Grand potential of free fermions on a three-dimensional net with coordination 2, 5 and 6 at T = 1

The infinite net has sites A, B, C and D in each cell (r₁,r₂,r₃). The bonds are A–A(0,0,1), A–C, A–C(0,−1,0), A–D, A–D(0,−1,0), B–C, B–D(−1,0,0), C–C(0,0,1), D–D(0,0,1) and their translates, where a bare letter means cell 0. Spinless fermions hop with the one-particle matrix h, whose elements are −1 on every bond, at zero chemical potential. With Boltzmann's constant 1, bound W = −T ln 2 − Ω, where Ω is the grand potential per site.

Bounds are rounded outwards (lower ones down, upper ones up), and the gaps between them come from the printed numbers.

Over h's eigenvalues ε, Ω = ⟨ε⟩/2 − T⟨ln 2cosh(ε/2T)⟩. So W is the mean of g(x) = ln cosh((1/2)√x) over the spectrum of x = h². As a sum of T ln(1 + x/ν²) over Matsubara frequencies ν, g has derivatives of alternating sign. The absolute entries of h map the site weights (3, 1, 2, 2) to (14, 4, 11, 11), at most 11/2 times as much, so x ≤ 121/4.

Summing the squares in a row of hᵏ gives the diagonal of h²ᵏ.
At A, h²: 6×1² = 6; h⁴: 6² + 10×2² + 6×1² = 82; h⁶: 2×15² + 4×13² + 4×6² + 8×3² + 12×2² + 6×1² = 1396; h⁸: 82² + 2×42² + 8×39² + 2×28² + 4×14² + 4×12² + 8×8² + 10×4² + 16×3² + 6×2² + 6×1² = 26194.
At B, h²: 2×1² = 2; h⁴: 2² + 8×1² = 12; h⁶: 2×6² + 12×2² + 12×1² = 132; h⁸: 4×14² + 4×13² + 12² + 4×6² + 24×3² + 10×2² + 8×1² = 2012.
At C and D, h²: 5×1² = 5; h⁴: 5² + 5×2² + 9×1² = 54; h⁶: 2×13² + 2×11² + 3×6² + 12×3² + 5×2² + 10×1² = 826; h⁸: 54² + 40² + 4×39² + 4×22² + 2×19² + 2×13² + 3×12² + 4×8² + 10×6² + 4×4² + 14×3² + 8×2² + 8×1² = 14874.

For k = 0, 1, …, the moments mₖ = ⟨xᵏ⟩ begin 1, 9/2, 101/2, 795, 28977/2, 284217, 5821921, 122738806. The means of (121/4 − x)xᵏ begin 103/4, 685/8, 5861/8, 38241/4, 1232481/8, 11102573/4.

A Gauss, Radau or Lobatto rule replaces the spectrum by a few weighted nodes with the same moments up to order K, fixing none, one or both ends of x's range as nodes. The others are the roots of a polynomial that is orthogonal under the weight which vanishes at those ends. The rule integrates a Hermite interpolant of g, whose remainder has one sign, so rules with a node at 0 give lower bounds and the others upper bounds.
K = 1: Lobatto gives (103/121) g(0) + (18/121) g(121/4), so W ≥ 0.306.
   Gauss gives g(9/2), so W ≤ 0.481.
K = 2: Radau gives (121/202) g(0) + (81/202) g(101/9), so W ≥ 0.407.
   Radau gives 0.9564 g(685/206) + 0.04363 g(121/4) ≈ 0.3522 + 0.0899, so W ≤ 0.443.
K = 3: Lobatto gives 0.5204 g(0) + 0.4613 g(5861/685) + 0.01828 g(121/4) ≈ 0 + 0.3790 + 0.0377, so W ≥ 0.4167.
   Gauss, from the roots of 121x² − 2271x + 4109, gives 0.83201 g(2.0286) + 0.167992 g(16.7400) ≈ 0.19524 + 0.23001, so W ≤ 0.4253.
K = 4: Radau, from the roots of 4109x² − 100203x + 398577, gives 0.389305 g(0) + 0.510284 g(5.0049) + 0.100411 g(19.381) ≈ 0 + 0.2689 + 0.1526, so W ≥ 0.4215.
   Radau, from the roots of 738141x² − 11740507x + 18038849, gives 0.786587 g(1.72314) + 0.2061 g(14.18) + 0.007338 g(121/4) ≈ 0.15850 + 0.24991 + 0.01512, so W ≤ 0.4236.
K = 5: Lobatto, from the roots of x² − 21.952x + 76.173, gives 0.3535 g(0) + 0.52112 g(4.3202) + 0.12247 g(17.632) + 0.002951 g(121/4) ≈ 0 + 0.24180 + 0.17406 + 0.00608, so W ≥ 0.42194.
   Gauss, from the roots of 310336x³ − 9507057x² + 66497703x − 65850405, gives 0.667123 g(1.18245) + 0.263788 g(8.60990) + 0.0690890 g(20.8424) ≈ 0.094098 + 0.217833 + 0.110534, so W ≤ 0.42247.

Gaps are relative to the last row's midpoint, W ≈ 0.422, and K = 9 is skipped.
K | W ≥ | W ≤ | gap/W
6 | 0.42221 | 0.42236 | 0.036%
7 | 0.422244 | 0.422283 | 0.0092%
8 | 0.422265 | 0.422276 | 0.0026%
10 | 0.42226874 | 0.42226954 | 0.00019%
11 | 0.42226891 | 0.42226914 | 5.5×10⁻⁵%
These rules and 14 exact moments took 0.5 s. The high-temperature series begins 9/16 − 101/384 + 53/192 − 164203/430080 ≈ 0.1937, with growing terms from the second on. At K = 8, knowing only x ≤ 121/2 gives W ≤ 0.422279, and having no ceiling W ≤ 0.422283, which multiply the gap by 1.3 and 1.6.

Now reverse the hopping's sign on the A–C(0,−1,0) and D–D(0,0,1) bonds.
At A, h²: 6×1² = 6; h⁴: 6² + 4×2² + 6×1² = 58; h⁶: 4×11² + 2×7² + 4×3² + 8×2² + 10×1² = 660.
At B, h²: 2×1² = 2; h⁴: 2² + 8×1² = 12; h⁶: 2×6² + 4×2² + 12×1² = 100.
At C, h²: 5×1² = 5; h⁴: 5² + 4×2² + 9×1² = 50; h⁶: 4×11² + 6² + 8×3² + 14×1² = 606.
At D, h²: 5×1² = 5; h⁴: 5² + 9×1² = 34; h⁶: 4×7² + 6² + 22×1² = 254.
The moments become 1, 9/2, 77/2, 405, 9681/2, 63117, …, first differing at m₂. With the same K for both models, it takes K = 3 to prove that this lowers Ω, by W ≥ 0.4356 against the old bound, W ≤ 0.4253.